Deep tunnelling of CD₃ in 3-fluoroanisole

The CD₃ group of 3-fluoroanisole (SMILES COc1cccc(F)c1), with the dihedral C(on the substituted side)–C–O–C near 5°, turns about its C–O bond. In cm⁻¹, on 2π-periodic functions,

H = −2.66 d²/dφ² + V, V = 1273(1 − cos 3φ)/2 − 248(1 − cos 6φ)/2.

V was fitted to MP2/def2-TZVP energies along a relaxed scan, and F = 2.66 comes from the reduced moment of inertia; the rounded numbers define H.

The ground state, of energy E₀, has period 2π/3. The lowest level whose state gains a phase exp(2πi/3) over that angle lies higher by δ. Bound δ without subtracting two energies. All claims are about this model, not about experiment.

Bounds on E₀, δ and the integrals M and R are rounded outwards (lower ones down, upper ones up), but the tabulated q± and ψ± to the nearest. Ratios, percentages and bounds on δ come from the printed numbers.

Put θ = 3φ, let ψ be the ground state, and write M = ∫ψ² dθ and R = ∫ψ⁻² dθ over one period. Write the other state as fψ, with f(θ + 2π) = exp(2πi/3)f(θ). Then δ = min 23.94∫ψ²|f′|²/∫ψ²|f|². Over any period f changes by √3|f|, so by Cauchy–Schwarz 3|f|² ≤ R∫ψ²|f′|², and δ ≥ 71.82/(MR). Since 4·248 < 1273, V rises all the way from θ = 0 to π, and ψ falls. Now try f = 1 + (exp(2πi/3) − 1)t, with t(θ) = R⁻¹∫₀^θ ψ⁻². It has |f|² = 1 − 3t(1 − t), and ψ²t ≤ θ/R up to π, so ∫ψ²|f|² ≥ M − 3π²/R and δ ≤ 71.82/(MR − 3π²).

A rough E₀ is enough. With c = cos θ, exp(1.9c) has local energy 302.0766 − 591.014c + 334.4234c² ≥ 40.9, which is Barta's lower bound. The state cos^8(θ/2) has ⟨c⟩ = 8/9 and energy 23.94·8²/60 + 1273/18 − 248·17/(9·10) ≈ 25.54 + 70.72 − 46.84. So 40.9 ≤ E₀ ≤ 49.5.

Start at the barrier top with ψ = 1, ψ′ = 0, and follow ψ″ = qψ, q = (V − E₀)/23.94, into the well. By Sturm's comparison a larger q makes ψ larger. On 4 steps of 45°, use q₊ = (max V − 40.9)/23.94 or q₋ = (min V − 49.5)/23.94, with values of ψ± at each step's end:

θ | V | q₋ | q₊ | ψ₋ | ψ₊
180° to 135° | 1273.0 to 962.6 | 38.14 | 51.47 | 63.9 | 140
135° to 90° | 962.6 to 388.5 | 14.16 | 38.50 | 1620 | 19700
90° to 45° | 388.5 to 62.4 | 0.5400 | 14.52 | 6960 | 517000
45° to 0° | 62.4 to 0.0 | −2.068 | 0.8992 | held | 2360000

The first entries are cosh(6.176π/4) and cosh(7.174π/4). ψ₋ is held constant from the step on which it would turn down, since the true ψ keeps rising. Integrating exactly, M ≤ 2∫ψ₊² ≤ 3.49×10¹² and R ≤ 2∫ψ₋⁻² ≤ 0.324, which already proves δ ≥ 6.35×10⁻¹¹ cm⁻¹. The table refines the steps, and its starred rows use 49.26 ≤ E₀ ≤ 49.261, from 13 plane waves and a Schur complement.

steps | M | R | δ | upper/lower | time
4 | [1.07×10⁸, 3.49×10¹²] | [0.278, 0.324] | [6.35×10⁻¹¹, 2.42×10⁻⁶] | 38000 | 1 ms
20 | [9.26×10⁹, 8.81×10¹⁰] | [0.2790, 0.2821] | [2.88×10⁻⁹, 2.78×10⁻⁸] | 9.7 | 2 ms
100 | [2.06×10¹⁰, 4.03×10¹⁰] | [0.2792, 0.2806] | [6.35×10⁻⁹, 1.25×10⁻⁸] | 1.97 | 9 ms
500 | [2.42×10¹⁰, 3.44×10¹⁰] | [0.2793, 0.2805] | [7.44×10⁻⁹, 1.07×10⁻⁸] | 1.44 | 40 ms
2500 | [2.50×10¹⁰, 3.34×10¹⁰] | [0.2794, 0.2805] | [7.66×10⁻⁹, 1.03×10⁻⁸] | 1.34 | 200 ms
2500* | [2.523×10¹⁰, 2.565×10¹⁰] | [0.280370, 0.280383] | [9.986×10⁻⁹, 1.016×10⁻⁸] | 1.017 | 200 ms
20000* | [2.5412×10¹⁰, 2.5464×10¹⁰] | [0.2803759, 0.2803776] | [1.0059×10⁻⁸, 1.0081×10⁻⁸] | 1.0022 | 1.4 s

At 2500 steps the rough E₀ accounts for 94% of ln(upper/lower). In the end E₀ is known to 0.001 cm⁻¹ and δ to 2.2×10⁻¹¹, or 0.22% of itself; subtraction would need both levels to 13 digits (uncertified, it gives 1.0070×10⁻⁸). Half a tunnelling period of the CD₃ group in 3-fluoroanisole is about 0.0017 s. Mathieu's deep-well formula 143.64·√(2/π)·s^(3/4)·exp(−4√s), with s = 1273/23.94 ≈ 53.1746 and the term −248(1 − cos 6φ)/2 ignored, gives 4.85×10⁻¹⁰, or 0.0482 times the lower bound.

Gaps and ratios use the printed bounds unless stated. Intermediate decimals and uncertified values are each rounded from full precision. The final bounds are the row with 20000 steps, and the worked staircase is the first row.